H in a cavity of radius 4 and in an electric field of 0.04, m = 1: a moment bootstrap for the energy, and which identities to add

An electron moves at distance r from a nucleus of charge 1 fixed at the origin. An electric field of 0.04 is parallel to z. A hard wall confines it to r ≤ 4. E is the lowest level with angular momentum 1 about the z axis. In atomic units
  H = −∇²/2 + V, with V = z/25 − 1/r.
A large variational calculation gives E ≈ 0.140061 (computed). The task is to prove a lower bound without a basis set.

The configurations are |z| ≤ r with r ≤ 4. The lowest state is unique and has no nodes beyond those that its symmetry forces, so it is χ times a function of r and z, where χ = x + iy. As ∇²χ = 0, ∇²(χf) = χΔf, where Δf = ∇²f + 2∇χ·∇f/χ. Then
  |∇r|² = 1, |∇z|² = 1, ∇r·∇z = z/r, Δr = 4/r, Δz = 0.

Let ψ be the lowest state, ⟨X⟩ the mean of X with weight |ψ|², and g = ∇ ln(ψ/χ). For any function f, ⟨f(H − E)⟩ = 0, which after integrating by parts reads
  ⟨f|g|²/2 + f(V − E) − Δf/4⟩ = 0.
For any vector field Y, integrating by parts gives
  ⟨Y·g + div Y/2⟩ = 0,
where div includes the weight |χ|², so that div(h∇v) = ∇h·∇v + hΔv. Here Y and ∇f must stay bounded near the charges, have no jumps, and grow at most like a power, so that no boundary term is left. The bootstrap keeps a few of these identities, forgets that they come from a wave function, and allows any probability distribution of the configuration and of g that satisfies them. The bound is the lowest energy of any allowed distribution. An identity that this distribution already satisfies can't improve it alone. One that it violates may not either, if other distributions tie with it. To prove a bound, add the identities with multipliers, so that f and Y become sums. Completing the square in g gives
  ⟨f(V − E) − Δf/4 + div Y/2 − |Y|²/(2f)⟩ ≤ 0, provided that f ≥ 0.
So if the function in these brackets is nowhere negative with E₀ in place of E, then (E − E₀)⟨f⟩ ≥ 0, and E ≥ E₀. “Proved” means that this was verified rigorously for all configurations by Bernstein subdivision. Proved bounds are rounded down, and the gaps and their percentages come from the bounds and E as printed. Limits are for ε → 0⁺, and a vanishing probability can still add to a mean that is large there. The distributions are rounded, so they meet even the kept identities only to within about 3% of their terms.

Each round scans a list of 28 simple identities for single additions, taking each f with its matching Y. It also looks for groups, by adding all the identities up to some degree and, if they gain, dropping the least useful in turn. It sets aside additions that gain too little, are numerically doubtful, or would bring more than 6 new identities or 17 in all. Of the rest it keeps the one with the largest estimate of ln(old gap/new gap)/(n + 1), even if another has a better bound. Here n is the number of identities added, and the gap is to the computed E. Any other additions shown are picked afterwards, and only if their bounds are worse and don't nearly tie. The tests on the distributions also come afterwards, and play no part in the choice.

Start with (1) and (2):
  (1) f = 1: ⟨|g|²⟩/2 + ⟨z⟩/25 − ⟨1/r⟩ − E = 0.
  (2) Y = ∇r: ⟨∇r·g⟩ + 2⟨1/r⟩ = 0.
With f = 1 and Y = 0.5∇r, E ≥ −0.29 is proved, which leaves a gap of 0.43 to the computed E.
The allowed distribution with the lowest energy is about this one (computed), which no wave function has:
  probability 1 at r = 4, z = −4 (at the wall, along −z), with g = −0.5∇r

Round 1. Some of the candidate identities, tested on this distribution with E = −0.29:
  (3) Y = z∇r: ⟨z∇r·g⟩ + 5⟨z/r⟩/2 = 0.
    Here the left side is 2.00 − 2.50 ≈ −0.50.
  (4) Y = r∇z: ⟨r∇z·g⟩ + ⟨z/r⟩/2 = 0.
    Here the left side is 2.00 − 0.50 ≈ 1.50.
  (5) f = r³: ⟨r³|g|²⟩/2 − 9⟨r⟩/2 − ⟨r²⟩ + ⟨r³z⟩/25 − E⟨r³⟩ = 0.
    Here the left side is 8.0 − 18.0 − 16.0 − 10.2 + 18.6 ≈ −17.6.
  (6) Y = r³∇r: ⟨r³∇r·g⟩ + 7⟨r²⟩/2 = 0.
    Here the left side is −32.0 + 56.0 ≈ 24.0.
  (7) Y = ∇z: ⟨∇z·g⟩ = 0.
    Here the left side is 0.500.
Adding identities to those kept so far would give (computed):
  (3): E ≥ −0.28
  (4): E ≥ −0.18
  (5) and (6): E ≥ −0.07
  (7): E ≥ −0.17
Keep (5) and (6). Leaving one of them out would give, for example (computed):
  (5) alone: E ≥ −0.13
  (6) alone: E ≥ −0.21
With f = 1 − 0.014r³ and Y = (0.56 − 0.006r³)∇r, E ≥ −0.08 is proved, which leaves a gap of 0.22.

Round 2. Some of the candidate identities:
  (8) Y = r∇r: ⟨r∇r·g⟩ + 5/2 = 0.
  (9) f = z: ⟨z|g|²⟩/2 + ⟨z²⟩/25 − ⟨z/r⟩ − E⟨z⟩ = 0.
Adding identities to those kept so far would give (computed):
  (8): E ≥ −0.061
  (3) and (9): E ≥ −0.055
  (7) and (9): E ≥ 0.008
Keep (7) and (9). Leaving one of them out would give, for example (computed):
  (7) alone: E ≥ −0.045
  (9) alone: no gain (meaning under about 1% of what is left to gain)
With f = 1 + 0.03z − 0.013r³ and Y = (0.59 − 0.006r³)∇r + 0.08∇z, E ≥ 0.005 is proved, which leaves a gap of 0.14.

Round 3. Some of the candidate identities:
  (10) f = r: ⟨r|g|²⟩/2 − ⟨1/r⟩ − 1 + ⟨rz⟩/25 − E⟨r⟩ = 0.
  (11) f = r²: ⟨r²|g|²⟩/2 − 5/2 − ⟨r⟩ + ⟨r²z⟩/25 − E⟨r²⟩ = 0.
  (12) f = z²: ⟨z²|g|²⟩/2 − 1/2 − ⟨z²/r⟩ + ⟨z³⟩/25 − E⟨z²⟩ = 0.
  (13) Y = z²∇r: ⟨z²∇r·g⟩ + 3⟨z²/r⟩ = 0.
  (14) Y = r²∇r: ⟨r²∇r·g⟩ + 3⟨r⟩ = 0.
  (15) Y = z∇z: ⟨z∇z·g⟩ + 1/2 = 0.
Adding identities to those kept so far would give (computed):
  (12) and (13): no gain
  (10), (11) and (14): E ≥ 0.047
  (8) and (10): E ≥ 0.021
  (15): no gain
Keep (10), (11) and (14). Leaving one of them out would give, for example (computed):
  (10) and (11) alone: no gain
  (10) and (14) alone: E ≥ 0.018
With f = 1 − 0.76r + 0.01z + 0.4r² − 0.06705r³ and Y = (0.1705 + 0.13r² − 0.033r³)∇r + 0.059∇z, E ≥ 0.044 is proved, which leaves a gap of 0.096.
One more round was tried, but did not end in a better proved bound.

With 9 identities, the gap is 22% of the first one.